Envelope bounds from Coulomb and oscillator tangents

A particle in three dimensions has H = −∇² + V with V = √r + √(r² + 4) (ħ²/2m = 1). E(n, ℓ) is the level with n radial nodes and angular momentum ℓ. Enclose E(1, 0), E(1, 2) and E(2, 1).

Bounds are rounded outwards (lower ones down, upper ones up). Percentage gaps come from the rounded numbers as printed.

Here V′ = 1/(2√r) + r/√(r² + 4), and
  (r²V′)′ = 2r²(r² + 6)/(r² + 4)^(3/2) + 3√r/4 ≥ 0
  (V′/r)′ = −r/(r² + 4)^(3/2) − 3/(4r^(5/2)) ≤ 0
So V is convex in −1/r and concave in r². It lies above each tangent A − Z/r, with levels A − Z²/(2n + 2ℓ + 2)², and below each tangent B + ω²r², with levels B + ω(4n + 2ℓ + 3).

E(1, 0). The best Coulomb contact solves r³V′ = 8, near r = 1.96. At r = 16/9, Z = r²V′ = 32/27 + 2048√145/11745 and A = V + rV′ = 2 + 418√145/1305, so E ≥ 2 + 418√145/1305 − (8/27 + 512√145/11745)² > 5.18. For the oscillator r³V′ = 49/2 near 2.80. At r = 25/9, ω² = V′/(2r) = 27/500 + 9√949/1898 and B = V − rV′/2 = 5/4 + 1273√949/17082, so E ≤ 5/4 + 1273√949/17082 + 7√(27/500 + 9√949/1898) < 6.68.

E(1, 2). The best Coulomb contact solves r³V′ = 32, near r = 3.05. At r = 49/16, Z = r²V′ = 343/128 + 117649√137/175360 and A = V + rV′ = 21/8 + 2913√137/5480, so E ≥ 21/8 + 2913√137/5480 − (343/1024 + 117649√137/1402880)² > 7.11. For the oscillator r³V′ = 121/2 near 3.76. At r = 4, ω² = V′/(2r) = 1/32 + √5/20 and B = V − rV′/2 = 3/2 + 6√5/5, so E ≤ 3/2 + 6√5/5 + 11√(1/32 + √5/20) < 8.35.

E(2, 1). The best Coulomb contact solves r³V′ = 32, near r = 3.05. At r = 25/9, Z = r²V′ = 125/54 + 15625√949/76869 and A = V + rV′ = 5/2 + 1574√949/8541, so E ≥ 5/2 + 1574√949/8541 − (125/432 + 15625√949/614952)² > 7.02. For the oscillator r³V′ = 169/2 near 4.19. At r = 4, ω² = V′/(2r) = 1/32 + √5/20 and B = V − rV′/2 = 3/2 + 6√5/5, so E ≤ 3/2 + 6√5/5 + 13√(1/32 + √5/20) < 9.11.

The bounds, and their gap as a share of the state's kinetic energy, are
level | lower | upper | numerical (uncertified) | kinetic energy (uncertified) | gap
E(1, 0) | 5.18 | 6.68 | 6.433 | 1.46 | 103%
E(1, 2) | 7.11 | 8.35 | 8.083 | 2.04 | 61%
E(2, 1) | 7.02 | 9.11 | 8.725 | 2.25 | 93%